Ising model on the cation lattice of the Th₃P₄ structure type, with J₁, J₃ and J₄

The infinite cation lattice of the Th₃P₄ structure type has sites (1,0,−2), (−2,1,0), (2,3,0), (0,−2,1), (3,0,2), (0,2,3), repeated with periods (4,4,4), (4,−4,4) and (−4,4,4), with metric R² = x² + y² + z². Each site has a spin σ = ±1, and H = Σ J σᵢσⱼ, counting each pair once, with couplings labelled by symmetry class.

class | R² | example | pairs per site
1 | 14 | (−2,1,0) to (0,−2,1) | 4
3 | 30 | (−2,1,0) to (3,0,2) | 4
4 | 46 | (6,1,0) to (0,−2,1) | 4

Bound the ground-state energy per site, E₀, for (J₁, J₃, J₄) = (−5, 1, 4), (4, 1, 1), (5, −1, 2) and (5, 1, −1).

With spatial averages C = ⟨σᵢσⱼ⟩, the energy per site is E = 4J₁C₁ + 4J₃C₃ + 4J₄C₄. An inequality that holds in every state of a small cluster can be averaged over all the cluster's symmetry images. That makes it a linear constraint on these moments in any configuration, periodic or not. Below, a, b, c, … are the values on a cluster's sites, in order, and brackets give the classes of their pairs. Each step adds a constraint that the last optimum violates, and minimizes E again. The steps were picked from a wider search, with the final certificate known.

For (−5, 1, 4), E = −20C₁ + 4C₃ + 16C₄. Term by term, E ≥ −40 at the moments (C₁, C₃, C₄) = (1, −1, −1).
On the triangle a (6,1,0), b (0,−2,1), c (3,0,2) [ac, bc in class 1; ab in 4], ⟨(a+b−c)²⟩ = 3 − 4C₁ + 2C₄ ≥ 1, as the sum is odd, so L₁ = 1 − 2C₁ + C₄ ≥ 0. It was −2 at the last optimum; now linear programming gives E ≥ −20 at (0, −1, −1).
On the triangle a (−2,1,0), b (0,6,1), c (3,0,2) [ab, ac in 3; bc in 4], (a+b+c)² ≥ 1 gives L₂ = 1 + 2C₃ + C₄ ≥ 0. It was −2; now E ≥ −16 at (0, 0, −1).
On the tetrahedron a (−3,4,2), b (0,2,3), c (6,1,0), d (0,−2,1) [ab in 1; bc, cd, da in 4], one of a = b, b ≠ c, c ≠ d, d ≠ a must fail. Their failure rates obey (1 − C₁)/2 + 3(1 + C₄)/2 ≥ 1, or L₃ = 2 − C₁ + 3C₄ ≥ 0. It was −1; now E ≥ −72/5 at (1/5, −1/5, −3/5).
On a (4,2,−3), b (1,0,−2), c (−1,4,−2), d (−2,1,0), e (2,3,0), f (0,6,1), g (3,0,2) [ab, ae, bd, be, cd, ce, cf, ef, eg in 1; bc, bg, de in a further class 2, with R² = 20; ac, ag, df, dg in 3; ad, bf, fg in 4; af, cg in a further class 5, with R² = 48], ⟨(a+b−c+d−e+2f+2g)²⟩ = 13 − 12C₁ + 10C₃ + 14C₄ ≥ 1, so L₄ = 6 − 6C₁ + 5C₃ + 7C₄ ≥ 0. It was −2/5; now E ≥ −352/25 at (1/5, −3/25, −3/5).
On (6,1,0), (2,3,0), (0,2,3) [bc in 1; ab in 2; ac in 4], (a−b+c)² ≥ 1 gives 1 − C₁ + C₄ − C₂ ≥ 0. On a (6,1,0), b (0,−2,1), c (3,0,2), d (0,2,3), e (6,−1,4) [ac, bc, cd, ce in 1; ae, bd in 2; ab, ad, be, de in 4], ⟨(a+b−c+d+e)²⟩ = 5 − 8C₁ + 8C₄ + 4C₂ ≥ 1, so 1 − 2C₁ + 2C₄ + C₂ ≥ 0. Adding these two cancels C₂ and leaves L₅ = 2 − 3C₁ + 3C₄ ≥ 0. It was −2/5; now E ≥ −40/3 at (1/3, −1/3, −1/3).
On a (1,0,−2), b (6,1,0), c (2,3,0), d (0,−2,1), e (3,0,2), f (0,2,3), g (6,−1,4), add these lines, whose means follow the arrows:
  ce − (ac + cf + de + eg) − 2(be + ef) → −7C₁
  ab + af → 2C₃
  2bf + bd + dg + fg → 5C₄
  bg + df − (ae + bc) → 0, in class 2
Over 2⁷ states the least sum is −4, so L₆ = 4 − 7C₁ + 2C₃ + 5C₄ ≥ 0. It was −2/3; now E ≥ −12 at (1/3, 0, −1/3).
The certificate is E + 12 = 2L₅ + 2L₆, in which no term is negative. From above, a search of periodic cells suggests σ = −1 only where x − z ≡ 1, 2, 3, 13, 14, 15 mod 16 (12-site cell). Per cell 16 of 48, 24 of 48 and 32 of 48 pairs are antiparallel, which matches the optimum, so E₀ = −12.
Relative to the ordering energy (a uniformly random configuration’s energy minus this one’s), 12, the gap went 233%, 67%, 33%, 20%, 17%, 11%, 0, and dropping one constraint reopens it to 6.7% (L₅) or 11% (L₆). For general couplings the multipliers are −4J₁ − 4J₃ − 4J₄ on L₁, (4J₁ − 6J₃ + 8J₄)/3 on L₅ and 2J₃ on L₆. Varying J₄ alone, the proof holds for 13/4 ≤ J₄ ≤ 4.

For (4, 1, 1), E = 16C₁ + 4C₃ + 4C₄. With L₁ to L₆, E ≥ −20 at (−1, 0, −1).
On the sites of L₁, (a+b+c)² ≥ 1 gives L₇ = 1 + 2C₁ + C₄ ≥ 0. It was −2; now E ≥ −16 at (−1, −1, 1).
On (−2,1,0), (0,−2,1), (3,0,2) [ab, bc in 1; ac in 3], (a+b+c)² ≥ 1 gives L₈ = 1 + 2C₁ + C₃ ≥ 0. It was −2; now E ≥ −8 at (−1, 1, 1).
The certificate is E + 8 = 4L₇ + 4L₈. Take σ = +1 only where z ≡ 1 mod 2 (6-site cell). Per cell 16 of 24, 16 of 24 and 16 of 24 pairs are antiparallel, and the moments are (−1/3, −1/3, −1/3), so E₀ = −8.
Relative to the ordering energy, 8, the gap went 150%, 100%, 0, and dropping one constraint reopens it to 100% (L₇) or 100% (L₈). In this structure (1,0,6) and (3,0,2) and their periodic copies can each change at no cost, and no two share a term, so the residual entropy is at least (1/3) ln 2 per site.

For (5, −1, 2), E = 20C₁ − 4C₃ + 8C₄. With L₁ to L₈, E ≥ −16 at (−1, 1, 1).
On (1,0,−2), (−2,1,0), (0,−2,1) [all pairs in class 1], (a+b+c)² ≥ 1 gives L₉ = 1 + 3C₁ ≥ 0. It was −2; now E ≥ −40/3 at (−1/3, 1, −1/3).
On the sites of L₂, (b+c−a)² ≥ 1 gives L₁₀ = 1 − 2C₃ + C₄ ≥ 0. It was −4/3; now E ≥ −32/3 at (−1/3, 1/3, −1/3).
On a (6,1,0), b (0,−2,1), c (3,0,2), d (0,2,3), e (6,−1,4) [ac, bc, cd, ce in 1; ae, bd in 2; ab, ad, be, de in 4], ⟨(a+b+c+d+e)²⟩ = 5 + 8C₁ + 8C₄ + 4C₂ ≥ 1, so 1 + 2C₁ + 2C₄ + C₂ ≥ 0. On the sites of L₄, ⟨(c+e+f+g−a−b−d)²⟩ = 7 + 6C₁ − 8C₃ + 2C₄ − 6C₂ ≥ 1, so 3 + 3C₁ − 4C₃ + C₄ − 3C₂ ≥ 0. Adding these two with weights 3 and 1 cancels C₂ and leaves L₁₁ = 6 + 9C₁ − 4C₃ + 7C₄ ≥ 0. It was −2/3; now E ≥ −10 at (−1/3, 1/6, −1/3).
The certificate is E + 10 = L₇ + 3L₉ + L₁₁. Take σ = −1 only at (−5,0,−6), (−3,4,−6), (2,−3,−4), (−2,−1,−4), (6,−1,−4), (2,5,−4), (−1,−4,−2), (1,0,−2), (−1,4,−2), (1,8,−2), (6,1,0), (2,3,0), (0,−2,1), (−5,0,2), (−3,4,2), (0,−6,3), (0,2,3), (−4,2,5), (4,2,5), (4,−2,7), (4,6,7), (6,1,8), (2,3,8), (0,−2,9), with periods (8,8,0), (8,−8,0), (0,0,16) (48-site cell). Per cell 128 of 192, 80 of 192 and 128 of 192 pairs are antiparallel, which matches the optimum, so E₀ = −10.
Relative to the ordering energy, 10, the gap went 60%, 33%, 6.7%, 0, and dropping one constraint reopens it to 2.2% (L₇), 60% (L₉) or 6.7% (L₁₁). The simpler choice of σ = −1 only where x − z ≡ 1, 2, 5, 9, 11, 15, 18, 19, 22 mod 24 (18-site cell) has moments (−1/3, 1/3, −1/9), so the certificate's nonzero terms are L₇ = 2/9 and L₁₁ = 8/9, and it lies 2/9 + 8/9 = 10/9 above the lower bound.

For (5, 1, −1), E = 20C₁ + 4C₃ − 4C₄. With L₁ to L₁₁, E ≥ −12 at (−1/3, −1/3, 1).
On the tetrahedron a (−2,1,0), b (1,0,6), c (2,3,0), d (−4,6,−1) [da in 3; ab, bc, cd in 4], one of a = b, b = c, c = d, d ≠ a must fail. Their failure rates obey 3(1 − C₄)/2 + (1 + C₃)/2 ≥ 1, or L₁₂ = 2 + C₃ − 3C₄ ≥ 0. It was −4/3; now E ≥ −92/9 at (−1/3, −1/3, 5/9).
On a (4,2,−3), b (1,0,−2), c (6,1,0), d (2,3,0), e (0,−2,1), f (3,0,2), g (0,2,3), add:
  3dg + 2(bd + df) + ab + ac + ad + be + ef + fg → 13C₁
  2de + af + bg → 4C₃
  −ce − 2cg → −3C₄
  bf + eg − 2cd → 0, in class 2
Over 2⁷ states the least sum is −6, so L₁₃ = 6 + 13C₁ + 4C₃ − 3C₄ ≥ 0. It was −4/3; now E ≥ −244/27 at (−1/3, 1/9, 19/27).
On a cluster of 18 sites, optimized weights (not listed), checked on all 2¹⁸ states, give L₁₄ = 46 + 73C₁ + 20C₃ − 47C₄ ≥ 0. It was −248/27; now E ≥ −35/4 at (−1/3, −5/48, 5/12).
The certificate is E + 35/4 = (9/4)L₉ + (27/32)L₁₃ + (1/32)L₁₄. Take σ = +1 only where z ≡ 0, 2 mod 6 (18-site cell). Per cell 48 of 72, 48 of 72 and 32 of 72 pairs are antiparallel, and the moments are (−1/3, −1/3, 1/9), so −35/4 ≤ E₀ ≤ −76/9. The gap, (1/32)·(88/9) = 11/36, comes from L₁₄ = 88/9. The search did not close it.
Relative to the ordering energy, 76/9, the gap went 42%, 21%, 7.0%, 3.6%, and dropping one constraint widens it to 24% (L₉), 9.9% (L₁₃) or 7.0% (L₁₄). The simpler choice of σ = −1 only where x − z ≡ 1, 3, 6, 10, 13, 15 mod 16 (12-site cell) has moments (−1/3, 0, 1/3), so the certificate's nonzero terms are L₁₃ = 2/3 and L₁₄ = 6, and it lies (27/32)·(2/3) + (1/32)·6 = 3/4 above the lower bound.

The searches whose results were kept took 2 s.